Local energies for the quantum dimer model on a graph of eight sites and 13 bonds

The bonds ⟨ij⟩ are 1–2, 1–3, 2–3, 2–4, 3–4, 3–5, 4–5, 4–6, 5–6, 5–7, 5–8, 6–8, 7–8. The states are the coverings of all sites by disjoint bonds. Each way of re-pairing two dimers has amplitude −t, and adds v to the energy of the covering that allows it. Enclose the lowest eigenvalue E₀ for
  (a) t = 3; v = −4
  (b) t = 1; v = 3
  (c) t = 1; v = −2

Bounds are rounded outwards (lower ones down, upper ones up). Percentages come from the rounded numbers as printed.

(a) No off-diagonal element is positive, so by Perron–Frobenius some ground state is nonnegative and has every symmetry. The amplitudes are ψ₁ on [1–2 3–4 5–6 7–8], ψ₂ on [1–2 3–4 5–7 6–8], ψ₃ on [1–2 3–5 4–6 7–8], ψ₄ on [1–3 2–4 5–6 7–8], ψ₅ on [1–3 2–4 5–7 6–8]. On the amplitudes, H acts as
  (Hψ)₁ = −12ψ₁ − 3ψ₂ − 3ψ₃ − 3ψ₄
  (Hψ)₂ = −3ψ₁ − 8ψ₂ − 3ψ₅
  (Hψ)₃ = −3ψ₁ − 4ψ₃
  (Hψ)₄ = −3ψ₁ − 8ψ₄ − 3ψ₅
  (Hψ)₅ = −3ψ₂ − 3ψ₄ − 8ψ₅
The row sums are −21, −14, −7, −14, −14, so E₀ ≥ −21 (Gershgorin).

For any positive ψ, the lowest level is a weighted average of the entry-by-entry ratios Hψ/ψ, as the overlap of ψ with that nonnegative ground state shows. So the least ratio is a lower bound (Barta), while ⟨H⟩ is an upper bound. ψ = (5, 3, 2, 3, 3) gives Hψ = (−84, −48, −23, −48, −42), with ratios −16.8, −16, −11.5, −16, −14. The least gives E₀ ≥ −84/5 = −16.8, and ⟨H⟩ = (−420 − 144 − 46 − 144 − 126)/(25 + 9 + 4 + 9 + 9) = −110/7 ≤ −15.7142.

ψ = (15, 8, 4, 8, 6) gives Hψ = (−240, −127, −61, −127, −96), with ratios −16, −15.875, −15.25, −15.875, −16. The least gives E₀ ≥ −16, and ⟨H⟩ = (−3600 − 1016 − 244 − 1016 − 576)/(225 + 64 + 16 + 64 + 36) = −6452/405 ≤ −15.9308.

ψ = (70, 37, 18, 37, 28) gives Hψ = (−1116, −590, −282, −590, −446), with ratios of about −15.94, −15.95, −15.67, −15.95, −15.93. The least gives E₀ ≥ −590/37 ≥ −15.9460, and ⟨H⟩ = (−78120 − 21830 − 5076 − 21830 − 12488)/(4900 + 1369 + 324 + 1369 + 784) ≤ −15.9323.

Hence −15.9460 ≤ E₀ ≤ −15.9323, a gap of 0.35% of the trial energy's depth below the best unsymmetrized configuration (at −12). Numerically (uncertified) E₀ ≈ −15.9325, so the lower bound has 99% of the slack.

(b) Now
  (Hψ)₁ = 9ψ₁ − ψ₂ − ψ₃ − ψ₄
  (Hψ)₂ = −ψ₁ + 6ψ₂ − ψ₅
  (Hψ)₃ = −ψ₁ + 3ψ₃
  (Hψ)₄ = −ψ₁ + 6ψ₄ − ψ₅
  (Hψ)₅ = −ψ₂ − ψ₄ + 6ψ₅
The row sums are 6, 4, 2, 4, 4, so E₀ ≥ 2.

ψ = (1, 1, 4, 1, 1) gives Hψ = (3, 4, 11, 4, 4), with ratios 3, 4, 2.75, 4, 4. The least gives E₀ ≥ 11/4 = 2.75, and ⟨H⟩ = (3 + 4 + 44 + 4 + 4)/(1 + 1 + 16 + 1 + 1) = 2.95.

ψ = (2, 1, 10, 1, 1) gives Hψ = (6, 3, 28, 3, 4), with ratios 3, 3, 2.8, 3, 4. The least gives E₀ ≥ 14/5 = 2.8, and ⟨H⟩ = (12 + 3 + 280 + 3 + 4)/(4 + 1 + 100 + 1 + 1) = 302/107 ≤ 2.8225.

ψ = (15, 6, 80, 6, 4) gives Hψ = (43, 17, 225, 17, 12), with ratios of about 2.87, 2.83, 2.81, 2.83, 3. The least gives E₀ ≥ 45/16 = 2.8125, and ⟨H⟩ = (645 + 102 + 18000 + 102 + 48)/(225 + 36 + 6400 + 36 + 16) ≤ 2.8150.

Hence 2.8125 ≤ E₀ ≤ 2.8150, a gap of 1.4% of the trial energy's depth below the best unsymmetrized configuration (at 3). Numerically E₀ ≈ 2.81492, so the lower bound has 97% of the slack.

(c) Now
  (Hψ)₁ = −6ψ₁ − ψ₂ − ψ₃ − ψ₄
  (Hψ)₂ = −ψ₁ − 4ψ₂ − ψ₅
  (Hψ)₃ = −ψ₁ − 2ψ₃
  (Hψ)₄ = −ψ₁ − 4ψ₄ − ψ₅
  (Hψ)₅ = −ψ₂ − ψ₄ − 4ψ₅
The row sums are −9, −6, −3, −6, −6, so E₀ ≥ −9.

ψ = (4, 2, 1, 2, 2) gives Hψ = (−29, −14, −6, −14, −12), with ratios −7.25, −7, −6, −7, −6. The least gives E₀ ≥ −29/4 = −7.25, and ⟨H⟩ = (−116 − 28 − 6 − 28 − 24)/(16 + 4 + 1 + 4 + 4) = −202/29 ≤ −6.9655.

ψ = (14, 6, 3, 6, 4) gives Hψ = (−99, −42, −20, −42, −28), with ratios of about −7.07, −7, −6.67, −7, −7. The least gives E₀ ≥ −99/14 ≥ −7.0715, and ⟨H⟩ = (−1386 − 252 − 60 − 252 − 112)/(196 + 36 + 9 + 36 + 16) = −2062/293 ≤ −7.0375.

ψ = (90, 38, 18, 38, 25) gives Hψ = (−634, −267, −126, −267, −176), with ratios of about −7.04, −7.03, −7, −7.03, −7.04. The least gives E₀ ≥ −317/45 ≥ −7.0445, and ⟨H⟩ = (−57060 − 10146 − 2268 − 10146 − 4400)/(8100 + 1444 + 324 + 1444 + 625) ≤ −7.0386.

Hence −7.0445 ≤ E₀ ≤ −7.0386, a gap of 0.57% of the trial energy's depth below the best unsymmetrized configuration (at −6). Numerically E₀ ≈ −7.03864, so the lower bound has over 99% of the slack.